Is there a gap in a qubit chain with the moves 001 ↔ 100 and 011 ↔ 101?

Each site of an infinite chain has the states |0⟩, |1⟩, and H = Σhᵢ, where hᵢ acts on 3 consecutive sites as P₁ + P₂ + (1/2)P₃, with orthogonal projectors on
P₁: 2|001⟩ − |100⟩
P₂: |011⟩ − 3|101⟩
P₃: the span of |010⟩, |110⟩, |111⟩
Bound Δ, the infimum of the positive spectrum over all finite defects and domain walls between zero-energy states.

All bounds are rounded outwards (lower ones down, upper ones up). The percentage width comes from the printed bounds, as does the percentage after “at least”, which is rounded down.

The moves conserve the count N(1). Up to period 3, the repeating pattern on which no term acts is 0.

Upper bounds. H maps a finite defect in such patterns only to other shapes and positions of it, and any positive level among these is at least Δ (z is the Bloch phase per step, tried at ±1). A search of hundreds of defects for low levels gave this example:
- …000 1 000… only hops, in steps of 2. On it 10H = 15 − 4z − 4z⁻¹. At z = 1 this is 7/10.

On 4 sites, h₁+h₂ splits the strings on which it acts into connected classes:
0001 0100: [[8,−4], [−4,7]]/10, characteristic polynomial 10x² − 15x + 4, eigenvalues (15 − √65)/20, (15 + √65)/20
0010 1000: [[13,−4], [−4,2]]/10, characteristic polynomial 10x² − 15x + 1, eigenvalues (15 − √185)/20, (15 + √185)/20
0011 0101 1001 1100: [[9,−3,−4,0], [−3,14,0,0], [−4,0,10,−4], [0,0,−4,7]]/10, characteristic polynomial 200x⁴ − 800x³ + 1092x² − 579x + 95, eigenvalues 0.297, 0.733, 1.34, 1.63
0110 1010: [[6,−3], [−3,14]]/10, eigenvalues 1/2, 3/2
0111 1011 1101: [[6,−3,0], [−3,10,−3], [0,−3,14]]/10, characteristic polynomial (x − 1)(50x² − 100x + 33), eigenvalues (10 − √34)/10, 1, (10 + √34)/10
1110 (and 1 more with this spectrum): 1

On 5 sites, h₁+h₂+h₃ has these lowest classes:
00001 00100 10000: [[8,−4,0], [−4,15,−4], [0,−4,2]]/10, characteristic polynomial 50x³ − 125x² + 67x − 4, eigenvalues 0.0681, 0.664, 1.77
00010 01000: [[13,−4], [−4,7]]/10, eigenvalues 1/2, 3/2
00011 00101 01001 01100 10001 10100: [[9,−3,−4,0,0,0], [−3,22,0,0,−4,0], [−4,0,15,−4,0,0], [0,0,−4,8,0,−3], [0,−4,0,0,10,−4], [0,0,0,−3,−4,16]]/10, eigenvalues 0.430, 0.753, 0.784, 1.75, …
00110 01010 10010 11000: [[14,−3,−4,0], [−3,19,0,0], [−4,0,15,−4], [0,0,−4,7]]/10, characteristic polynomial 2000x⁴ − 11000x³ + 21120x² − 16350x + 4149, eigenvalues 0.502, 1.09, 1.78, 2.12
00111 01011 01101 10011 10101 11001 11100: [[14,−3,0,−4,0,0,0], [−3,15,−3,0,0,0,0], [0,−3,15,0,−3,0,0], [−4,0,0,11,−3,−4,0], [0,0,−3,−3,23,0,0], [0,0,0,−4,0,15,−4], [0,0,0,0,0,−4,12]]/10, eigenvalues 0.575, 0.966, 1.18, 1.46, …
01111 10111 11011 11101: [[11,−3,0,0], [−3,15,−3,0], [0,−3,15,−3], [0,0,−3,19]]/10, characteristic polynomial 400x⁴ − 2400x³ + 5228x² − 4884x + 1647, eigenvalues 0.893, 1.25, 1.75, 2.11

A short certificate, checked exactly, is M = 0.17{h₁,h₂} + 0.6{h₂,h₃} + 0.23{h₃,h₄} + 0.65{h₁,h₃} + 0.35{h₂,h₄} + {h₁,h₄} + ΣᵢΣ_P aᵢ(P) g(P) Pᵢ ≥ 0, where h = Σg(P) P:
projector | g | a₁, a₂, a₃, a₄ | g − Σa
P₁ | 1 | 0.17, −0.2, 0.25, 0.15 | 0.63
P₂ | 1 | 0.1, 0.2, −0.6, 0.67 | 0.63
P₃ | 1/2 | 0.1, 0.1, −0.21, −0.12 | 0.63
The anticommutators have total weight 1 at each distance up to 3, as in H², and farther terms commute and have products ≥ 0. So the translates of M add up to at most H² − 0.63H, and Δ ≥ 0.63.

Lower bounds. Let εₘ be the least nonzero level of m consecutive terms with open ends. Terms more than 2 apart commute, so their products are ≥ 0, and ‖h‖ ≤ 1. Squaring the block and adding its translates, as Knabe did, then gives Δ ≥ (mεₘ − 2²)/(m − 2), which no length below makes positive. More flexibly, a semidefinite program makes Σᵢⱼhᵢhⱼ/(m − |i − j|) − γΣhᵢ/m + Y⊗1 − 1⊗Y ≥ 0 on the block, where Y acts on the excited states of m − 1 terms, within each class of strings that they connect. Over all translates Y cancels and only distant products are missing, so H² ≥ γH and Δ ≥ γ.
m | largest matrix | εₘ ≥ | in the class of | unknowns in Y | γ | seconds
3 | 7 | 0.0681 | 00001 | 27 | 0.699999 | 0.06
4 | 13 | 0.0762 | 000010 | – | not run | <0.01
5 | 24 | 0.0760 | 0000001 | – | not run | 0.01
6 | 46 | 0.0768 | 00000010 | – | not run | 0.02
7 | 86 | 0.0768 | 000000001 | – | not run | 0.04
8 | 166 | 0.0769 | 0000000010 | – | not run | 0.08
9 | 314 | 0.0769 | 00000000001 | – | not run | 0.3

What mattered at m = 3. Each version of that inequality is limited by a worst block state (uncertified), whose products at distance 0, 1, … add up to about the best γ, in units of its energy. With Y = 0 it has 53, 28, 19% of its energy on successive terms, whereas Y forces equal shares.
version | % of its energy in the leading parts of h | products by distance | γ
Y = 0 | P₁: 72, P₃: 28 | 0.862, −0.506, −0.769 | none
full | P₃: 71, P₁: 29 | 0.643, 0.286, −0.229 | 0.699999

So 0.699999 ≤ Δ ≤ 7/10, a width of under 0.001% of the upper bound. The level ε₉ ≤ 0.0770, with 35, 56, 3, 5, <1, 1, ≈0, <1, ≈0% of its energy on successive terms, lies at least 88% below Δ: the ends put it inside the bulk gap.